The band edge of a layered potential

(a) A particle on the line has H = −d²/dx² + V (ħ²/2m = 1). V is periodic, and each period has layers of widths w = (1, 1/2, 1/2) and heights h = (0, 10, 1). Enclose the bottom E₀ of the spectrum.
(b) As in (a), with h = (0, 10, 8).

Bounds are rounded outwards (lower ones down, upper ones up), the free gap is rounded down, and the rank-one test's sum is rounded up. Percentages come from the rounded numbers as printed.

(a) The bottom belongs to a periodic function, and H ≥ V + W′ − W² for any W. The mean of V is μ = (5 + 1/2)/2 = 11/4, an upper bound. With W′ = μ − V, W passes the interfaces at 0, 11/4, −7/8, 0 plus a constant, so centring it gives E₀ ≥ 11/4 − (29/16)² = −137/256 > −0.5352, no better than min V.

On one period −d²/dx² ≥ Δ(1 − |1⟩⟨1|), with Δ ≤ 4π²/(Σw)², the free gap, and |1⟩ the normalized constant. By Cauchy–Schwarz, H ≥ E if E < Δ and Σw/(h + Δ − E) ≤ Σw/Δ. Here π² > 19/2 = Δ, and E = 19/12 passes the rank-one test: 12/95 + 6/215 + 6/107 ≤ 0.2103 ≤ 4/19. So E₀ ≥ 19/12 > 1.5833.

For an upper bound let g be periodic with mean zero and g″ = V − μ, so that ∫Vg = −∫g′². At depth t in each layer, the first-order correction is
  g = 9/32 + 13t/16 − 11t²/8: ∫g′² = 727/768, ∫g² = 1373/15360
  g = −9/32 − 31t/16 + 29t²/8: ∫g′² = 853/1536, ∫g² = 6751/61440
  g = −11/32 + 27t/16 − 7t²/8: ∫g′² = 1249/1536, ∫g² = 1009/61440
In all ∫g′² = 889/384, ∫g² = 3313/15360 and ∫(V − μ)g² = 2673/5120. So 1 + (3/4)g gives E₀ ≤ 11/4 + (−4445/2048 + 24057/81920)/(2 + 9939/81920) < 1.8653.

So 1.5833 ≤ E₀ ≤ 1.8653, a gap of 32% of the depth below V's mean (0.889). Numerically (uncertified) E₀ ≈ 1.86086. On the same scale the lower bounds −0.5352 and 1.5833 miss it by 270% and 31%, and the upper bounds 2.7500 and 1.8653 by 100% and 0.50%.

(b) The mean of V is μ = (5 + 4)/2 = 9/2, an upper bound. With W′ = μ − V, W passes the interfaces at 0, 9/2, 7/4, 0 plus a constant, so centring it gives E₀ ≥ 9/2 − (9/4)² = −9/16 > −0.57, no better than min V.

Here π² > 19/2 = Δ, and E = 8/3 passes the rank-one test: 6/41 + 3/101 + 3/89 ≤ 0.20976 ≤ 4/19. So E₀ ≥ 8/3 > 2.66.

At depth t in each layer, the first-order correction is
  g = 1/16 + 17t/8 − 9t²/4: ∫g′² = 109/64, ∫g² = 653/3840
  g = −1/16 − 19t/8 + 11t²/4: ∫g′² = 313/384, ∫g² = 527/5120
  g = −9/16 + 3t/8 + 7t²/4: ∫g′² = 349/384, ∫g² = 353/5120
In all ∫g′² = 329/96, ∫g² = 1313/3840 and ∫(V − μ)g² = 27/640. So 1 + (4/5)g gives E₀ ≤ 9/2 + (−329/100 + 27/1000)/(2 + 1313/6000) = 80661/26626 < 3.03.

So 2.66 ≤ E₀ ≤ 3.03, a gap of 25% of the depth below V's mean (1.49). Numerically (uncertified) E₀ ≈ 3.011. On the same scale the lower bounds −0.57 and 2.66 miss it by 240% and 24%, and the upper bounds 4.50 and 3.03 by 100% and 1.3%.